30 free fermions in a floor plan of twelve rectangles

· · · · A ·
· · B C D E
F G H I · ·
J · K · · ·
L · · · · ·

The lettered columns are 3, 1, 1, 2, 3 and 1 wide, and the rows, from the top, 2, 3, 3, 1 and 3 high. Spinless fermions fill the lowest 30 levels λₙ of the continuum −∇² in their union, which has hard walls. Bound each level and the total energy. Is Weyl's two-term formula a bound?

Bounds are rounded outwards (lower ones down, upper ones up). Gaps and percentages come from the printed numbers.

With area 61, the Li–Yau bound on the sum is 2π×30²/61 ≥ 92.70. Cutting the region into rectangles, and freeing each side that isn't entirely wall, lowers every level. A rectangle's levels are π² times the sum of (half-waves/length)² along x and y:

piece | size | hard on | levels/π²
A | 3×2 | left, right, top | (1/3)² + (1/4)² = 25/144; (2/3)² + (1/4)² = 73/144; (1/3)² + (3/4)² = 97/144; too high: (2/3)² + (3/4)² = 145/144
BC | 3×3 | left, top | (1/6)² + (1/6)² = 1/18; (1/6)² + (1/2)² = 5/18; (1/2)² + (1/6)² = 5/18; (1/2)² + (1/2)² = 1/2; too high: (1/6)² + (5/6)² = 13/18
DE | 4×3 | right, bottom | (1/8)² + (1/6)² = 25/576; (3/8)² + (1/6)² = 97/576; (1/8)² + (1/2)² = 17/64; (3/8)² + (1/2)² = 25/64; (5/8)² + (1/6)² = 241/576; (5/8)² + (1/2)² = 41/64; too high: (1/8)² + (5/6)² = 409/576
FG | 4×3 | left, top | (1/8)² + (1/6)² = 25/576; (3/8)² + (1/6)² = 97/576; (1/8)² + (1/2)² = 17/64; (3/8)² + (1/2)² = 25/64; (5/8)² + (1/6)² = 241/576; (5/8)² + (1/2)² = 41/64; too high: (1/8)² + (5/6)² = 409/576
HI | 3×3 | right | (1/6)² + 0 = 1/36; (1/6)² + (1/3)² = 5/36; (1/2)² + 0 = 1/4; (1/2)² + (1/3)² = 13/36; (1/6)² + (2/3)² = 17/36; (1/2)² + (2/3)² = 25/36; (5/6)² + 0 = 25/36; too high: (5/6)² + (1/3)² = 29/36
JL | 3×4 | left, right, bottom | (1/3)² + (1/8)² = 73/576; (1/3)² + (3/8)² = 145/576; (2/3)² + (1/8)² = 265/576; (1/3)² + (5/8)² = 289/576; (2/3)² + (3/8)² = 337/576; too high: (2/3)² + (5/8)² = 481/576
K | 1×1 | left, right, bottom | too high: 1 + (1/2)² = 5/4

Hard partitions raise every level:

piece | size | levels/π²
A | 3×2 | (1/3)² + (1/2)² = 13/36; (2/3)² + (1/2)² = 25/36; too high: (1/3)² + 1 = 10/9
BCDE | 7×3 | (1/7)² + (1/3)² = 58/441; (2/7)² + (1/3)² = 85/441; (3/7)² + (1/3)² = 130/441; (4/7)² + (1/3)² = 193/441; (1/7)² + (2/3)² = 205/441; (2/7)² + (2/3)² = 232/441; (5/7)² + (1/3)² = 274/441; (3/7)² + (2/3)² = 277/441; (4/7)² + (2/3)² = 340/441; (6/7)² + (1/3)² = 373/441; (5/7)² + (2/3)² = 421/441; too high: (1/7)² + 1 = 50/49
FJL | 3×7 | (1/3)² + (1/7)² = 58/441; (1/3)² + (2/7)² = 85/441; (1/3)² + (3/7)² = 130/441; (1/3)² + (4/7)² = 193/441; (2/3)² + (1/7)² = 205/441; (2/3)² + (2/7)² = 232/441; (1/3)² + (5/7)² = 274/441; (2/3)² + (3/7)² = 277/441; (2/3)² + (4/7)² = 340/441; (1/3)² + (6/7)² = 373/441; (2/3)² + (5/7)² = 421/441; too high: 1 + (1/7)² = 50/49
GHI | 4×3 | (1/4)² + (1/3)² = 25/144; (1/2)² + (1/3)² = 13/36; (1/4)² + (2/3)² = 73/144; (3/4)² + (1/3)² = 97/144; (1/2)² + (2/3)² = 25/36; (3/4)² + (2/3)² = 145/144; too high: (1/4)² + 1 = 17/16
K | 1×1 | too high: 1 + 1 = 2

Crouzeix–Raviart levels μₙ on triangles of diameter at most h give 1/λₙ ≤ 1/μₙ + (0.1893h)² (Liu). This proves λ₃₃ ≥ 8.99, which lets the Lehmann–Goerisch method turn 32 piecewise polynomial Ritz functions into lower bounds. Level by level, there are four lower bounds and two upper ones:

n | ≥ cut | ≥ enclosing 11×12 box | ≥ Liu | ≥ Lehmann | ≤ Ritz | ≤ partitioned
1 | 0.274 | 0.150 | 0.859 | 0.86720 | 0.86721 | 1.299
2 | 0.428 | 0.355 | 0.997 | 1.00462 | 1.00464 | 1.299
3 | 0.428 | 0.394 | 1.196 | 1.20384 | 1.20385 | 1.714
4 | 0.548 | 0.600 | 1.527 | 1.53522 | 1.53523 | 1.903
5 | 1.250 | 0.698 | 1.760 | 1.76910 | 1.76911 | 1.903
6 | 1.370 | 0.802 | 2.343 | 2.35749 | 2.35750 | 2.910
7 | 1.662 | 0.943 | 2.401 | 2.41604 | 2.41605 | 2.910
8 | 1.662 | 1.008 | 2.642 | 2.66229 | 2.66231 | 3.565
9 | 1.713 | 1.178 | 2.914 | 2.93769 | 2.93770 | 3.565
10 | 2.467 | 1.350 | 3.315 | 3.34878 | 3.34880 | 4.320
11 | 2.484 | 1.373 | 3.737 | 3.78542 | 3.78546 | 4.320
12 | 2.621 | 1.422 | 4.039 | 4.08236 | 4.08239 | 4.588
13 | 2.621 | 1.579 | 4.077 | 4.11525 | 4.11527 | 4.588
14 | 2.741 | 1.795 | 4.263 | 4.30633 | 4.30635 | 5.004
15 | 2.741 | 1.830 | 4.467 | 4.52514 | 4.52518 | 5.193
16 | 3.564 | 1.921 | 4.712 | 4.76130 | 4.76134 | 5.193
17 | 3.855 | 2.039 | 4.861 | 4.92647 | 4.92652 | 6.133
18 | 3.855 | 2.107 | 5.319 | 5.38542 | 5.38546 | 6.133
19 | 4.129 | 2.313 | 5.465 | 5.52959 | 5.52964 | 6.200
20 | 4.129 | 2.401 | 5.867 | 5.94081 | 5.94087 | 6.200
21 | 4.540 | 2.447 | 6.027 | 6.10920 | 6.10926 | 6.649
22 | 4.660 | 2.548 | 6.098 | 6.18205 | 6.18212 | 6.854
23 | 4.934 | 2.656 | 6.223 | 6.31207 | 6.31215 | 6.854
24 | 4.951 | 2.793 | 6.539 | 6.63092 | 6.63102 | 7.610
25 | 5.003 | 3.004 | 6.780 | 6.88629 | 6.88643 | 7.610
26 | 5.774 | 3.018 | 7.232 | 7.35061 | 7.35087 | 8.348
27 | 6.322 | 3.135 | 7.568 | 7.70518 | 7.70579 | 8.348
28 | 6.322 | 3.201 | 7.816 | 7.95745 | 7.95822 | 9.423
29 | 6.648 | 3.210 | 7.978 | 8.11350 | 8.11407 | 9.423
30 | 6.853 | 3.439 | 8.082 | 8.22355 | 8.22467 | 9.939

Below, bracketing sums the cut and partitioned columns, and the finer Liu row and the last row sum theirs. The other rows are separate runs. Rows with a polynomial degree use Lehmann–Goerisch and Ritz, on meshes that are plain or graded towards the re-entrant corners. Liu's totals are compared with the last upper bound.

method | size | total ≥ | total ≤ | gap/upper | time
bracketing | 7 and 5 pieces | 100 | 160 | 38% | –
Liu, h = 0.79 | 742 edges | 116.0 | – | 17% | 0.2 s
Liu, h = 0.20 | 12328 edges | 137.1 | – | 1.3% | 4.6 s
degree 2 | 223 functions | no bound, as Ritz value 32 is 9.424 | 146.3 | – | 40 ms
degree 3 | 529 functions | 135.1 | 139.7 | 3.3% | 0.1 s
degree 3, graded | 1279 functions | 137.0 | 139.4 | 1.7% | 0.3 s
degree 5, graded | 5791 functions | 138.9311 | 138.9355 | 0.0032% | 1.1 s

With perimeter 48, Weyl's (61λ − 48√λ)/(4π) = n − 1/2 gives 0.812, 1.15, 1.47, 1.77, 2.06, 2.34, 2.61, 2.88, 3.15, 3.41, 3.67, 3.93, 4.18, 4.44, 4.69, 4.94, 5.19, 5.44, 5.69, 5.93, 6.18, 6.42, 6.67, 6.91, 7.15, 7.39, 7.63, 7.87, 8.11, 8.35. It is over 0.6% too high for n = 2, 3, 4, 5, 7, 8, 9, 10, 13, 14, 15, 16, 17, 18, 19, 21, 22, 23, 24, 25 and 30 and over 0.6% too low for n = 1, 6, 11, 12, 27 and 28, so it bounds the levels from neither side. Its total is 142.